Which excitation classes a density-matrix bound needs: diphosphorus (P₂), (8e, 7o)

The bond length is set to 1.89 Å. H is the Coulomb Hamiltonian of 8 electrons in the 7 natural orbitals of a ¹Ag CASSCF/cc-pVDZ solution, with 11 inner orbitals (4 ag, 1 b₂g, 1 b₃g, 3 b₁u, 1 b₂u, 1 b₃u) kept full. This finite model is defined by its integrals in double precision, and its lower bounds say nothing about the continuum.

Orbitals (D2h labels; main atomic weights):
1 (b₁u): mainly s (σ); P 3s 73%, P 3p 23%
2 (ag): σ; P 3p 96%
3 (b₂u), 4 (b₃u): π; P 3p 99%
5 (b₂g), 6 (b₃g): π*; P 3p 99%
7 (b₁u): σ*; P 3p 73%, P 3s 23%

The determinant Φ with occupations |2222000⟩ lies at −681.4640 hartree. E is H's lowest singlet eigenvalue, in millihartree (mEh) from there, and −E will be called the correlation energy. If operators are sorted by whether each index is filled or empty in Φ, which classes tighten the lower bound?

Energy bounds are rounded outwards (lower ones down, upper ones up). The gaps and percentages that follow come from the printed numbers.

⟨H⟩ is linear in the one- and two-electron density matrices (the moments), so its minimum under conditions that every state obeys is a lower bound, here certified in interval arithmetic. The minimizing moments are called the optimum. With annihilators a, occupations n = a†a and their total N, ⟨B†B⟩ ≥ 0 for any linear combination B of monomials aa (D), a†a† (Q) or a†a (G). For aaa (T1) or a†aa (T2), the three-electron terms cancel in ⟨B†B + BB†⟩ ≥ 0. The moments are spin-invariant, and obey the sum rules ⟨X(N − 8)⟩ = ⟨XS_z⟩ = 0 for X = 1 or a†a.

Full CI (80 ¹Ag functions) gives a state Ψ with the leading weights |2222000⟩ 0.903, |2211110⟩ 0.022, |2220200⟩ 0.022, |2202020⟩ 0.022, |2121101⟩ 0.0079, |2112011⟩ 0.0079 and occupations 1.987, 1.975, 1.917, 1.917, 0.089, 0.089, 0.027. Ψ proves E ≤ −90.286 and is numerically exact, so a lower bound's gap to that is its own slack. DQG gives E ≥ −95.99 in 0.09 s, a gap of 5.704 mEh, or 6.3% of the correlation energy.

Write o for an annihilator on the filled orbitals 1, 2, 3 and 4, and v for one on the empty 5, 6 and 7. The column Φ has ⟨B†B⟩, or ⟨B†B + BB†⟩, in Φ for a monomial B on distinct spin orbitals. Moments are uncertified. Barring one class of monomials from the B of DQG gives:
class | monomials | Φ | E ≥ without it | factor on the gap
oo (D) | C(8,2) = 28 | 1 | −98.68 | ×1.47
ov (D) | 8×6 = 48 | 0 | −96.06 | ×1.01
vv (D) | C(6,2) = 15 | 0 | −98.68 | ×1.47
o†o† (Q) | C(8,2) = 28 | 0 | −110.6 | ×3.56
o†v† (Q) | 8×6 = 48 | 0 | −97.46 | ×1.26
v†v† (Q) | C(6,2) = 15 | 1 | −108.25 | ×3.15
o†o (G) | 8×8 = 64 | 0 | −111.1 | ×3.65
o†v (G) | 8×6 = 48 | 0 | −492 | ×70.4
v†o (G) | 6×8 = 48 | 1 | −489 | ×69.9
v†v (G) | 6×6 = 36 | 0 | −102.50 | ×2.14

Without oo, the optimum violates D, for example on orbitals 3 [π] and 5, 6 [π*]. Take B₁ = a₃↓a₃↑, B₂ = a₅↓a₅↑ and B₃ = a₆↓a₆↑.
rounded mean of | Ψ | optimum
B₁†B₁ = n₃↑n₃↓ | 0.943 | 0.943
B₂†B₂ = n₅↑n₅↓ | 0.029 | 0.028
B₃†B₃ = n₆↑n₆↓ | 0.029 | 0.028
B₁†B₂ = a†₃↑a†₃↓a₅↓a₅↑ | −0.019 | −0.031
B₁†B₃ = a†₃↑a†₃↓a₆↓a₆↑ | −0.151 | −0.170
B₂†B₃ = a†₅↑a†₅↓a₆↓a₆↑ | 0.008 | −0.013
For B = B₁ + 2B₂ + 4B₃, the last column gives ⟨B†B⟩ = 0.943 + 4×0.028 + 16×0.028 − 4×0.031 − 8×0.170 − 16×0.013 = −0.189, against 0.367 in Ψ.

Without o†o†, the optimum violates Q, for example on orbitals 1 [mainly s (σ)], 4 [π] and 5 [π*]. Take B₁ = a†₅↑a†₅↓, B₂ = a†₄↑a†₄↓ and B₃ = a†₁↑a†₁↓.
rounded mean of | Ψ | optimum
B₁†B₁ = (1−n₅↑)(1−n₅↓) = 1 − n₅↑ − n₅↓ + n₅↑n₅↓ | 0.940 | 0.933
B₂†B₂ = (1−n₄↑)(1−n₄↓) = 1 − n₄↑ − n₄↓ + n₄↑n₄↓ | 0.026 | 0.024
B₃†B₃ = (1−n₁↑)(1−n₁↓) = 1 − n₁↑ − n₁↓ + n₁↑n₁↓ | 0.007 | 0.016
B₁†B₂ = a₅↓a₅↑a†₄↑a†₄↓ = a†₄↑a†₄↓a₅↓a₅↑ | −0.151 | −0.178
B₁†B₃ = a₅↓a₅↑a†₁↑a†₁↓ = a†₁↑a†₁↓a₅↓a₅↑ | −0.054 | −0.123
B₂†B₃ = a₄↓a₄↑a†₁↑a†₁↓ = a†₁↑a†₁↓a₄↓a₄↑ | 0.010 | −0.017
For B = B₁ + 2B₂ + 2B₃, the last column gives ⟨B†B⟩ = 0.933 + 4×0.024 + 4×0.016 − 4×0.178 − 4×0.123 − 8×0.017 = −0.247, against 0.332 in Ψ.

Without o†v, the optimum violates G, for example on orbitals 3, 4 [π] and 5, 6 [π*]. Take B₁ = a†₅↑a₄↑, B₂ = a†₃↑a₆↑ and B₃ = a†₃↓a₆↓.
rounded mean of | Ψ | optimum
B₁†B₁ = n₄↑(1−n₅↑) = n₄↑ − n₄↑n₅↑ | 0.953 | 0.830
B₂†B₂ = (1−n₃↑)n₆↑ = n₆↑ − n₃↑n₆↑ | 0.039 | 0.166
B₃†B₃ = (1−n₃↓)n₆↓ = n₆↓ − n₃↓n₆↓ | 0.039 | 0.166
B₁†B₂ = a†₄↑a₅↑a†₃↑a₆↑ = −a†₃↑a†₄↑a₆↑a₅↑ | −0.045 | −0.371
B₁†B₃ = a†₄↑a₅↑a†₃↓a₆↓ = −a†₃↓a†₄↑a₆↓a₅↑ | −0.089 | −0.371
B₂†B₃ = a†₆↑a₃↑a†₃↓a₆↓ = −a†₃↓a†₆↑a₆↓a₃↑ | 0.011 | 0.000
For B = B₁ + B₂ + B₃, the last column gives ⟨B†B⟩ = 0.830 + 0.166 + 0.166 − 2×0.371 − 2×0.371 + 2×0.000 = −0.322, against 0.785 in Ψ.

Now add one three-index class to DQG. An eigenvalue is the least value of a condition's mean square over B with coefficients of norm 1, here at the DQG optimum (– if above −10⁻⁵).
class | monomials | Φ | eigenvalue | E ≥ | gap closed
ooo (T1) | C(8,3) = 56 | 1 | – | −95.99 | 0%
oov (T1) | C(8,2)×6 = 168 | 0 | −0.0049 | −94.75 | 22%
ovv (T1) | 8×C(6,2) = 120 | 0 | −0.0017 | −95.91 | 1.4%
vvv (T1) | C(6,3) = 20 | 1 | – | −95.99 | 0%
o†oo (T2) | 8×C(8,2) = 224 | 0 | −0.0051 | −95.85 | 2.5%
o†ov (T2) | 8×8×6 = 384 | 0 | −0.0070 | −94.60 | 24%
o†vv (T2) | 8×C(6,2) = 120 | 1 | – | −95.99 | 0%
v†oo (T2) | 6×C(8,2) = 168 | 1 | – | −95.99 | 0%
v†ov (T2) | 6×8×6 = 288 | 0 | −0.0047 | −94.84 | 20%
v†vv (T2) | 6×C(6,2) = 90 | 0 | – | −95.99 | 0%

Within o†ov, the DQG optimum violates T2, for example on orbitals 1 [mainly s (σ)], 3 [π] and 5 [π*]. Take B₁ = a†₃↑a₅↑a₁↑ and B₂ = a†₃↓a₅↓a₁↑ (braces are anticommutators).
rounded mean of | Ψ | DQG
{B₁†, B₁} = n₁↑(1−n₃↑)n₅↑ + (1−n₁↑)n₃↑(1−n₅↑) = n₃↑ − n₁↑n₃↑ + n₁↑n₅↑ − n₃↑n₅↑ | 0.0105 | 0.0026
{B₂†, B₂} = n₁↑(1−n₃↓)n₅↓ + (1−n₁↑)n₃↓(1−n₅↓) | 0.0105 | 0.0025
{B₁†, B₂} = −[n₁↑ + (1−n₁↑)]a†₃↓a†₅↑a₅↓a₃↑ = −a†₃↓a†₅↑a₅↓a₃↑ | −0.0037 | −0.0059
In the last column the cross term's size exceeds the Cauchy–Schwarz limit √(0.0026×0.0025) = 0.0025. For B = B₁ + B₂, ⟨B†B + BB†⟩ = 0.0026 + 0.0025 − 2×0.0059 = −0.0067, against 0.0136 in Ψ. Alone, this 2×2 block gives E ≥ −95.94, closing 0.9% of the gap.

Two classes in the same B also bring their cross terms. The best six of the 21 pairs within T1 or T2:
pair | their separate shares | E ≥ | gap closed
o†ov with v†oo | 24% and 0% | −93.65 | 41%
o†oo with v†ov | 2.5% and 20% | −93.73 | 40%
o†oo with o†ov | 2.5% and 24% | −93.86 | 37%
o†ov with v†ov | 24% and 20% | −93.94 | 36%
o†ov with v†vv | 24% and 0% | −93.98 | 35%
oov with ovv | 22% and 1.4% | −94.44 | 27%

Across o†ov and v†oo, the DQG optimum violates T2, for example on orbitals 1 [mainly s (σ)], 3, 4 [π] and 5, 6 [π*]. Take B₁ = a†₆↓a₄↑a₁↑ and B₂ = a†₃↓a₅↑a₁↑.
rounded mean of | Ψ | DQG
{B₁†, B₁} = n₁↑n₄↑(1−n₆↓) + (1−n₁↑)(1−n₄↑)n₆↓ = n₆↓ + n₁↑n₄↑ − n₁↑n₆↓ − n₄↑n₆↓ | 0.9218 | 0.9184
{B₂†, B₂} = n₁↑(1−n₃↓)n₅↑ + (1−n₁↑)n₃↓(1−n₅↑) | 0.0142 | 0.0084
{B₁†, B₂} = [n₁↑ + (1−n₁↑)]a†₃↓a†₄↑a₆↓a₅↑ = a†₃↓a†₄↑a₆↓a₅↑ | 0.0887 | 0.1007
In the last column the cross term's size exceeds the Cauchy–Schwarz limit √(0.9184×0.0084) = 0.0878. For B = B₁ − 7B₂, ⟨B†B + BB†⟩ = 0.9184 + 49×0.0084 − 14×0.1007 = −0.0798, against 0.3758 in Ψ. Alone, this 2×2 block gives E ≥ −95.97, closing 0.4% of the gap.

Across o†oo and v†ov, the DQG optimum violates T2, for example on orbitals 2 [σ], 3, 4 [π] and 7 [σ*]. Take B₁ = a†₄↓a₄↑a₂↑, B₂ = a†₃↓a₃↑a₂↑ and B₃ = a†₇↓a₇↑a₂↑.
rounded mean of | Ψ | DQG
{B₁†, B₁} = n₂↑n₄↑(1−n₄↓) + (1−n₂↑)(1−n₄↑)n₄↓ = n₄↓ + n₂↑n₄↑ − n₂↑n₄↓ − n₄↑n₄↓ | 0.0136 | 0.0145
{B₂†, B₂} = n₂↑n₃↑(1−n₃↓) + (1−n₂↑)(1−n₃↑)n₃↓ | 0.0136 | 0.0145
{B₃†, B₃} = n₂↑n₇↑(1−n₇↓) + (1−n₂↑)(1−n₇↑)n₇↓ | 0.0015 | 0.0001
{B₁†, B₂} = [n₂↑ + (1−n₂↑)]a†₃↓a†₄↑a₄↓a₃↑ = a†₃↓a†₄↑a₄↓a₃↑ | −0.0076 | −0.0126
{B₁†, B₃} = [n₂↑ + (1−n₂↑)]a†₄↑a†₇↓a₇↑a₄↓ = a†₄↑a†₇↓a₇↑a₄↓ | 0.0013 | 0.0023
{B₂†, B₃} = [n₂↑ + (1−n₂↑)]a†₃↑a†₇↓a₇↑a₃↓ = a†₃↑a†₇↓a₇↑a₃↓ | 0.0013 | 0.0023
For B = B₁ + B₂ − B₃, the last column gives ⟨B†B + BB†⟩ = 0.0145 + 0.0145 + 0.0001 − 2×0.0126 − 2×0.0023 − 2×0.0023 = −0.0053, against 0.0083 in Ψ. Alone, this 3×3 block gives E ≥ −95.76, closing 4.0% of the gap.

From the best pair, classes are added according to the eigenvalue that they expose at the last optimum.
added | eigenvalue | spin-adapted operators | E ≥ | gap over −E | DQG gap closed | seconds
o†ov, v†oo | −0.0076 | 210 | −93.65 | 3.7% | 41% | 0.1
o†oo | −0.0024 | 298 | −93.23 | 3.3% | 48% | 0.2
v†vv | −0.0021 | 334 | −91.470 | 1.3% | 79% | 0.2
v†ov | −0.00095 | 442 | −91.111 | 0.91% | 86% | 0.3
o†vv | −0.00013 | 490 | −91.008 | 0.80% | 87% | 0.3
ooo, oov, ovv, vvv | not calculated | 637 | −91.008 | 0.80% | 87% | 0.5

With 33% of the operators, o†ov and v†oo bring 47% of what all of T1 and T2 bring.